Relaxation rate of a birth–death process with cooperatively repressed production

A count n = 0, 1, 2, … rises by one at rate b(n) = 4n + 50/(n² + 1) (division + cooperatively repressed production) and falls by one at rate d(n) = 0.5n(n − 1) + min(n, 5) (pairwise competition + service). Bound the generator's gap Δ, with no cut-off on n.

Bounds are rounded outwards (lower ones down, upper ones up), and the constant B in Hardy's inequality is rounded up. Percentages come from the printed bounds.

For any observable f, the differences f(n+1) − f(n) decay under a tridiagonal matrix whose row n is −d(n), a(n) = b(n) + d(n+1), −b(n+1). Constants drop out, so its lowest level is Δ. A positive trial vector with successive ratios v(n) gives Chen's Barta-type bound Δ ≥ inf κ(n), κ = a(n) − d(n)/v(n−1) − b(n+1)v(n).
With v = 1, κ = (n⁵ − 2n⁴ − 5n³ − 10n² + 94n + 42)/[(n² + 1)(n² + 2n + 2)] for n ≥ 5, and runs 22, 13, 4, 35/17, 446/221, 756/481, 87/37, 42/13, …. Its least value is at n = 5, so Δ ≥ 756/481.

From π(n+1)/π(n) = b(n)/d(n+1), the equilibrium π runs 0.000042, 0.0021, 0.020, 0.060, 0.103, 0.130, 0.142, 0.139, 0.122, 0.097, 0.071, 0.048, 0.030, 0.018, 0.0095, 0.0049, 0.0024, …, with median 7. Hardy's inequality gives Δ ≥ 1/(4B), where B is the largest product of a tail's probability and the resistance Σ1/(πb) between it and the median. From the unrounded π, the largest on each side are 0.1853 × 1.144 for n ≤ 4 and 0.1855 × 0.7804 for n ≥ 10. So Δ ≥ 1/(4 × 0.212) ≥ 1.17.

To force κ ≥ x, take p(n) = b(n+1)v(n) from the pivots p(n) = a(n) − x − b(n)d(n)/p(n−1). Long values of b, d and a are shown to five digits, but used unrounded:
n | b | d | a | p at x = 3.58, rounded down | at 3.6, up
0 | 50 | 0 | 51 | 47.42 | 47.4
1 | 29 | 1 | 32 | 27.8 | 27.79
2 | 18 | 3 | 24 | 18.47 | 18.46
3 | 17 | 6 | 27 | 17.89 | 17.88
4 | 322/17 | 10 | 577/17 | 19.77 | 19.75
5 | 285/13 | 15 | 545/13 | 21.7 | 21.68
6 | 938/37 | 20 | 1900/37 | 24.4 | 24.37
7 | 29 | 26 | 62 | 27.51 | 27.47
8 | 426/13 | 33 | 959/13 | 30.88 | 30.81
9 | 1501/41 | 41 | 3551/41 | 34.42 | 34.3
10 | 4090/101 | 50 | 100.50 | 38.09 | 37.87
11 | 2709/61 | 60 | 7040/61 | 41.87 | 41.45
12 | 1402/29 | 71 | 3809/29 | 45.78 | 44.94
13 | 889/17 | 83 | 2521/17 | 49.9 | 48.12
14 | 56.254 | 96 | 166.25 | 54.45 | 50.43
15 | 6805/113 | 110 | 185.22 | 59.98 | 50.27
16 | 64.195 | 125 | 205.19 | 67.83 | 41.98
17 | 1977/29 | 141 | 6559/29 | 80.88 | −6.401
18 | 938/13 | 158 | 3226/13 | – | –
As p(17) ≥ b(18), continue with v = 1. Then κ(18 + j) − 3.58 ≥ (50j⁵ + 4221j⁴ + 141304j³ + 2339755j² + 19111522j + 61388150)/[50(j² + 38j + 362)(j² + 36j + 325)] ≥ 0, so Δ ≥ 3.58. The pivot −6.401 shows that a finite block has a level at or below 3.6, so Δ ≤ 3.6.

The same two tests, with x optimized:
pivots kept | tail v | Δ ≥ | Δ ≤ | width over the best upper bound | seconds
3 | 1 | 1.57 | 19.4 | 497% | 0.2
7 | 1 | 2.10 | 6.54 | 124% | 0.2
10 | 1 | 3.06 | 4.46 | 39% | 0.2
13 | 1 | 3.506 | 3.78 | 7.6% | 0.2
16 | 1 | 3.5813 | 3.615 | 0.94% | 0.2
20 | 1 | 3.58836 | 3.58933 | 0.027% | 0.2
23 | 1 | 3.58850 | 3.58855 | 0.0014% | 0.2

So 3.58850 ≤ Δ ≤ 3.58855, a width of 0.0014% of the upper bound. Hardy reaches 33% of that bound, and v = 1 reaches 44%. The test function n has ⟨b⟩/Var n ≈ 29.9/7.61, about 1.09 times that bound (uncertified).